A lower bound worked in full for HNCl⁺, (4e, 4o)

The model geometry is Cs, with these bond lengths in Å: N–Cl 1.55; N–H 1.05. Angle: H–N–Cl 109°. H is the Coulomb Hamiltonian of 4 electrons in the 4 natural orbitals of a ¹A′ CASSCF/def2-SVP solution, with 10 inner orbitals (8 a′, 2 a″) kept full.

Orbitals (Cs labels; main atomic weights):
1 (a′): σ(N–H); N 2p 43%, H 1s 32%
2 (a′): on N; N 2p 57%, N 2s 41%
3 (a″): π*(N–Cl); N 2p 72%, Cl 3p 21%
4 (a′): σ*(N–H); H 1s 59%, N 2p 22%

With E_pq = Σ_σ a†_pσ a_qσ, and leaving out the constant energy of the nuclei and inner orbitals, H = Σ h_pq E_pq + ½ Σ (pq|rs)(E_pq E_rs − δ_qr E_ps). The integrals below, rounded to whole millihartrees (mEh), define this finite model, whose lower bounds say nothing about the continuum. Those not related to them by permutation symmetry are zero.
h₁₁ = −3052, h₂₂ = −2768, h₃₃ = −2380, h₄₄ = −1946, h₁₂ = 177, h₁₄ = −347, h₂₄ = −49
(11|11) = 801, (22|22) = 784, (33|33) = 686, (44|44) = 787, (11|22) = 533, (11|33) = 551, (11|44) = 754, (22|33) = 667, (22|44) = 523, (33|44) = 531
(12|12) = 32, (13|13) = 37, (14|14) = 189, (23|23) = 106, (24|24) = 36, (34|34) = 19
(11|12) = −3, (11|14) = 75, (11|24) = −20, (12|14) = −25, (12|22) = −38, (12|24) = 11, (12|33) = −35, (12|44) = 15, (13|23) = −39, (13|34) = 23, (14|22) = 140, (14|24) = 39, (14|33) = 151, (14|44) = 30, (22|24) = 59, (23|34) = −12, (24|33) = 38, (24|44) = −15

Enclose its lowest singlet energy E by a trial state and a certificate short enough to check.

Energy bounds are rounded outwards (lower ones down, upper ones up), and floors on eigenvalues and the certificate's constant are rounded down. Gaps come from the printed energies.

The determinant Φ with occupations |2200⟩ has E₀ = 2h₁₁ + 2h₂₂ + (11|11) + (22|22) + 4(11|22) − 2(12|12) = −7987. These orthogonal functions have its spin:
E₄₁²Φ/2, with coupling to Φ (14|14) = 189, lies −2h₁₁ + 2h₄₄ − (11|11) + (44|44) − 4(11|22) + 4(22|44) + 2(12|12) − 2(24|24) = 2150 above it
E₃₂²Φ/2, with coupling to Φ (23|23) = 106, lies −2h₂₂ + 2h₃₃ − (22|22) + (33|33) − 4(11|22) + 4(11|33) + 2(12|12) − 2(13|13) = 740 above it
E₄₁E₄₂Φ, with squared norm 2 and coupling to Φ 2(14|24) = 78
E₃₁E₃₂Φ, with squared norm 2 and coupling to Φ 2(13|23) = −78
E₄₂²Φ/2, with coupling to Φ (24|24) = 36
On Φ and these, H − E₀ has the lower triangle [0; 189, 2150; 106, 0, 740; 78, −260, 0, 3912; −78, 0, −286, 38, 1902; 36, 32, 19, −330, 0, 2217]. The coefficients 1, −0.09, −0.13, −0.03, 0.02, −0.02 give E ≤ −7987 − 35.875/1.028 ≤ −8021.89. Full CI, which is numerically exact, gives E ≤ −8022.871, so the correlation energy E₀ − E is 35.871 mEh.

On 4 electrons, H is a sum over pairs of K = (h + h′)/3 + v, where h and h′ act on the pair's two electrons and v is their repulsion. A singlet has on average 3 singlet and 3 triplet pairs. Each costs at least K's lowest eigenvalue for its spin (the D condition). The normalized pair 11 has 2×(−3052)/3 + 801 = −1233.7, and 12 has (−3052 − 2768)/3 + 533 ± 32. Here are K's blocks, as rounded lower triangles, each with a floor on its eigenvalues that was proved by exact elimination.
Singlet 11, 12, 14, 22, 24, 33, 44: [−1233.7; 79.2, −1375.0; −57.5, −61.3, −723.0; 32.0, 29.7, 15.6, −1061.3; −35.4, 35.3, 113.0, 60.3, −1012.3; 37.0, −55.2, 32.5, 106.0, −17.0, −900.7; 189.0, 55.2, −121.2, 36.0, −44.3, 19.0, −510.3] ≥ −1428.0
Singlet 13, 23, 34: [−1222.7; −15.0, −943.0; 58.3, 9.7, −892.0] ≥ −1233.7
Triplet 12, 14, 24: [−1439.0; −11.3, −1101.0; −13.3, 35.0, −1084.3] ≥ −1439.8
Triplet 13, 23, 34: [−1296.7; 63.0, −1155.0; −12.3, −33.7, −930.0] ≥ −1320.7
So E ≥ −3×1428.0 − 3×1439.8 = −8603.4, a gap of 1618% of the correlation energy.

Holes give the Q condition. The full shell has the Fock elements F₁₁ = −3052 + 801 + 2×533 − 32 + 2×551 − 37 + 2×754 − 189 = 1167, F₂₂ = −2768 + 784 + 2×533 − 32 + 2×667 − 106 + 2×523 − 36 = 1288, F₃₃ = −2380 + 686 + 2×551 − 37 + 2×667 − 106 + 2×531 − 19 = 1642, F₄₄ = −1946 + 787 + 2×754 − 189 + 2×523 − 36 + 2×531 − 19 = 2213, F₁₂ = 96, F₁₄ = 306 and F₂₄ = 68, and the energy tr(h + F) = −3836. Its 4 holes have −F for h and the same repulsion, and form 3 singlet and 3 triplet pairs.
Singlet 11, 12, 14, 22, 24, 33, 44: [23.0; −49.5, −253.3; −38.2, −67.7, −183.7; 32.0, −99.0, 15.6, −74.7; −35.4, 49.0, 22.0, 51.4, −608.0; 37.0, −55.2, 32.5, 106.0, −17.0, −408.7; 189.0, 55.2, −101.8, 36.0, −53.3, 19.0, −688.3] ≥ −773.6
Singlet 13, 23, 34: [−348.3; −106.0, −203.7; 72.0, 3.3, −735.0] ≥ −749.0
Triplet 12, 14, 24: [−317.3; −17.7, −561.7; −27.0, −56.0, −680.0] ≥ −704.9
Triplet 13, 23, 34: [−422.3; −28.0, −415.7; −26.0, −27.3, −773.0] ≥ −777.4
So E ≥ −3836 − 3×773.6 − 3×777.4 = −8489.0, a gap of 1299%.

Subtracting squares first does better. Let γ_pq = ⟨E_pq⟩ and Γ_pq,rs = Σ_στ ⟨a†_pσ a†_qτ a_sτ a_rσ⟩ = Γ_qp,sr = Γ_rs,pq in a real state, so that ⟨H⟩ = Σ h_pq γ_pq + ½ Σ (pr|qs) Γ_pq,rs. ‖B‖² is ⟨B†B⟩ summed over any spin components, P†_pq = a†_p↑a†_q↓ + a†_q↑a†_p↓ (one term if p = q), T†_pq creates a normalized triplet pair, and σ_pq = a†_p σ a_q with Pauli's matrices.
s₁ = ‖P†₁₁ − 0.24P†₁₄ + 0.11P†₄₄‖² = 1.1273 − 1.0576γ₁₁ − 0.0697γ₄₄ + 0.5328γ₁₄ + 0.5Γ₁₁,₁₁ + 0.0576Γ₁₄,₁₄ + 0.0576Γ₁₄,₄₁ + 0.00605Γ₄₄,₄₄ − 0.48Γ₁₁,₁₄ + 0.11Γ₁₁,₄₄ − 0.0528Γ₁₄,₄₄
s₂ = ‖P†₁₄ + 0.24P†₁₁ + 0.01P†₄₄‖² = 2.0577 − 1.0576γ₁₁ − 1.0001γ₄₄ − 0.5γ₁₄ + 0.0288Γ₁₁,₁₁ + Γ₁₄,₁₄ + Γ₁₄,₄₁ + 0.00005Γ₄₄,₄₄ + 0.48Γ₁₁,₁₄ + 0.0024Γ₁₁,₄₄ + 0.02Γ₁₄,₄₄
s₃ = ‖P†₂₂ − 0.46P†₁₂ + 0.17P†₃₃ + 0.09P†₁₄‖² = 1.4683 − 0.2197γ₁₁ − 1.2116γ₂₂ − 0.0289γ₃₃ − 0.0081γ₄₄ + 0.92γ₁₂ + 0.0828γ₂₄ + 0.2116Γ₁₂,₁₂ + 0.2116Γ₁₂,₂₁ + 0.0081Γ₁₄,₁₄ + 0.0081Γ₁₄,₄₁ + 0.5Γ₂₂,₂₂ + 0.01445Γ₃₃,₃₃ − 0.0828Γ₁₂,₁₄ − 0.92Γ₁₂,₂₂ − 0.1564Γ₁₂,₃₃ − 0.0828Γ₁₂,₄₁ + 0.18Γ₁₄,₂₂ + 0.0306Γ₁₄,₃₃ + 0.17Γ₂₂,₃₃
s₄ = ‖σ₁₂ − 0.76σ₂₂ + 0.12σ₁₄ − 0.05σ₂₁‖² = 0.0075γ₁₁ + 4.7328γ₂₂ + 0.0432γ₄₄ + 0.228γ₁₂ + 0.72γ₂₄ − 2.005Γ₁₂,₁₂ − 1.0025Γ₁₂,₂₁ − 0.0288Γ₁₄,₁₄ − 0.0144Γ₁₄,₄₁ − 1.7328Γ₂₂,₂₂ + 0.3Γ₁₁,₂₂ + 0.036Γ₁₁,₂₄ − 0.48Γ₁₂,₁₄ + 4.332Γ₁₂,₂₂ + 0.3648Γ₁₂,₂₄ − 0.24Γ₁₂,₄₁ + 0.1824Γ₁₂,₄₂
s₅ = ‖T†₁₄ − 0.63T†₁₂‖² = 4.1907 − 2.09535γ₁₁ − 0.59535γ₂₂ − 1.5γ₄₄ + 1.89γ₂₄ + 0.19845Γ₁₂,₁₂ − 0.19845Γ₁₂,₂₁ + 0.5Γ₁₄,₁₄ − 0.5Γ₁₄,₄₁ − 0.63Γ₁₂,₁₄ + 0.63Γ₁₂,₄₁
s₆ = ‖P†₁₄ − 0.3P†₁₂ − 0.23P†₂₂ − 0.01P†₃₃‖² = 2.233 − 1.09γ₁₁ − 0.1429γ₂₂ − 0.0001γ₃₃ − γ₄₄ − 0.138γ₁₂ + 0.6γ₂₄ + 0.09Γ₁₂,₁₂ + 0.09Γ₁₂,₂₁ + Γ₁₄,₁₄ + Γ₁₄,₄₁ + 0.02645Γ₂₂,₂₂ + 0.00005Γ₃₃,₃₃ − 0.6Γ₁₂,₁₄ + 0.138Γ₁₂,₂₂ + 0.006Γ₁₂,₃₃ − 0.6Γ₁₂,₄₁ − 0.46Γ₁₄,₂₂ − 0.02Γ₁₄,₃₃ + 0.0023Γ₂₂,₃₃
s₇ = ‖σ₄₄ + 0.14σ₃₃‖² = 0.0588γ₃₃ + 3γ₄₄ − 0.0588Γ₃₃,₃₃ − 0.28Γ₃₄,₃₄ − 0.56Γ₃₄,₄₃ − 3Γ₄₄,₄₄
s₈ = ‖σ₁₄ + 0.71σ₂₁ − 0.19σ₁₂ − 0.15σ₂₂‖² = 1.5123γ₁₁ + 0.1758γ₂₂ + 3γ₄₄ − 0.639γ₁₂ − 1.14γ₂₄ − 1.0804Γ₁₂,₁₂ − 0.5402Γ₁₂,₂₁ − 2Γ₁₄,₁₄ − Γ₁₄,₄₁ − 0.0675Γ₂₂,₂₂ + 0.8094Γ₁₁,₂₂ − 4.26Γ₁₁,₂₄ + 0.76Γ₁₂,₁₄ + 0.468Γ₁₂,₂₂ + 0.6Γ₁₂,₂₄ + 0.38Γ₁₂,₄₁ + 0.3Γ₁₂,₄₂
s₉ = ‖σ₃₃ − 0.14σ₄₄‖² = 3γ₃₃ + 0.0588γ₄₄ − 3Γ₃₃,₃₃ + 0.28Γ₃₄,₃₄ + 0.56Γ₃₄,₄₃ − 0.0588Γ₄₄,₄₄

In ⟨H⟩ − 239.2s₁ − 22s₂ − 352s₃ − 56s₄ − 83.2s₅ − 95s₆ − 189.9s₇ − 8s₈ − 33.9s₉, these coefficients change:
constant: −1.1273×239.2 − 2.0577×22 − 1.4683×352 − 4.1907×83.2 − 2.233×95 ≥ −1392.57
γ₁₁: −3052 + 1.0576×239.2 + 1.0576×22 + 0.2197×352 − 0.0075×56 + 2.09535×83.2 + 1.09×95 − 1.5123×8 ≈ −2433.06
γ₂₂: −2768 + 1.2116×352 − 4.7328×56 + 0.59535×83.2 + 0.1429×95 − 0.1758×8 ≈ −2544.85
γ₃₃: −2380 + 0.0289×352 + 0.0001×95 − 0.0588×189.9 − 3×33.9 ≈ −2482.68
γ₄₄: −1946 + 0.0697×239.2 + 1.0001×22 + 0.0081×352 − 0.0432×56 + 1.5×83.2 + 95 − 3×189.9 − 3×8 − 0.0588×33.9 ≈ −2282.79
γ₁₂: 354 − 0.92×352 − 0.228×56 + 0.138×95 + 0.639×8 ≈ 35.61
γ₁₄: −694 − 0.5328×239.2 + 0.5×22 ≈ −810.45
γ₂₄: −98 − 0.0828×352 − 0.72×56 − 1.89×83.2 − 0.6×95 + 1.14×8 ≈ −372.59
Γ₁₁,₁₁: 400.5 − 0.5×239.2 − 0.0288×22 ≈ 280.27
Γ₁₂,₁₂: 533 − 0.2116×352 + 2.005×56 − 0.19845×83.2 − 0.09×95 + 1.0804×8 ≈ 554.38
Γ₁₂,₂₁: 32 − 0.2116×352 + 1.0025×56 + 0.19845×83.2 − 0.09×95 + 0.5402×8 ≈ 25.94
Γ₁₄,₁₄: 754 − 0.0576×239.2 − 22 − 0.0081×352 + 0.0288×56 − 0.5×83.2 − 95 + 2×8 ≈ 596.38
Γ₁₄,₄₁: 189 − 0.0576×239.2 − 22 − 0.0081×352 + 0.0144×56 + 0.5×83.2 − 95 + 8 ≈ 105.78
Γ₂₂,₂₂: 392 − 0.5×352 + 1.7328×56 − 0.02645×95 + 0.0675×8 ≈ 311.06
Γ₃₃,₃₃: 343 − 0.01445×352 − 0.00005×95 + 0.0588×189.9 + 3×33.9 ≈ 450.77
Γ₃₄,₃₄: 531 + 0.28×189.9 − 0.28×33.9 = 574.68
Γ₃₄,₄₃: 19 + 0.56×189.9 − 0.56×33.9 = 106.36
Γ₄₄,₄₄: 393.5 − 0.00605×239.2 − 0.00005×22 + 3×189.9 + 0.0588×33.9 ≈ 963.75
Γ₁₁,₁₄: 150 + 0.48×239.2 − 0.48×22 ≈ 254.26
Γ₁₁,₂₂: 32 − 0.3×56 − 0.8094×8 ≈ 8.72
Γ₁₁,₂₄: −50 − 0.036×56 + 4.26×8 ≈ −17.94
Γ₁₁,₄₄: 189 − 0.11×239.2 − 0.0024×22 ≈ 162.64
Γ₁₂,₁₄: −40 + 0.0828×352 + 0.48×56 + 0.63×83.2 + 0.6×95 − 0.76×8 ≈ 119.36
Γ₁₂,₂₂: −76 + 0.92×352 − 4.332×56 − 0.138×95 − 0.468×8 ≈ −11.61
Γ₁₂,₂₄: 22 − 0.3648×56 − 0.6×8 ≈ −3.23
Γ₁₂,₃₃: −78 + 0.1564×352 − 0.006×95 ≈ −23.52
Γ₁₂,₄₁: −50 + 0.0828×352 + 0.24×56 − 0.63×83.2 + 0.6×95 − 0.38×8 ≈ −5.87
Γ₁₂,₄₂: 280 − 0.1824×56 − 0.3×8 ≈ 267.39
Γ₁₄,₂₂: 22 − 0.18×352 + 0.46×95 = 2.34
Γ₁₄,₃₃: 46 − 0.0306×352 + 0.02×95 ≈ 37.13
Γ₁₄,₄₄: 60 + 0.0528×239.2 − 0.02×22 ≈ 72.19
Γ₂₂,₃₃: 106 − 0.17×352 − 0.0023×95 ≈ 45.94
Sharing each, unrounded, among its equal moments gives new integrals, and a new K.
Singlet 11, 12, 14, 22, 24, 33, 44: [−1061.50; 4.15, −1078.98; −11.24, −5.35, −869.79; 8.72, 0.19, 1.65, −1074.44; −12.68, −3.00, 59.94, −4.38, −1050.21; 37.00, −16.63, 26.25, 45.94, −16.97, −753.57; 162.64, 55.15, −139.98, 36.00, −109.03, 19.00, 405.63] ≥ −1083.04
Singlet 13, 23, 34: [−1050.58; −68.06, −902.85; 38.93, −36.10, −907.45] ≥ −1080.47
Triplet 12, 14, 24: [−1130.86; 0.52, −1081.34; −0.23, −18.06, −1122.21] ≥ −1130.87
Triplet 13, 23, 34: [−1124.58; 9.94, −1114.85; 7.07, 12.10, −1120.17] ≥ −1130.88
So E ≥ −1392.57 − 3×1083.04 − 3×1130.88 = −8034.33, a gap of 32%, and with the short trial state −8034.33 ≤ E ≤ −8021.89.

What each square buys, with the weights optimized afresh each time:
square | E ≥ with those up to it | E ≥ with all but it
s₁ | −8531 | −8203.2
s₂ | −8374 | −8035.9
s₃ | −8323 | −8321
s₄ | −8116.5 | −8320
s₅ | −8078.4 | −8075.6
s₆ | −8062.2 | −8061.1
s₇ | −8051.3 | −8053.2
s₈ | −8042.1 | −8050.3
s₉ | −8031.8 | −8042.1

A semidefinite program over all squares of aa, a†a† and a†a (DQG) certifies −8023.632 (a gap of 2.1%, in 0.04 s). Adding T1 and T2′, the sums of two squares of cubic operators whose three-electron terms cancel, gives −8022.873 (exact but for rounding).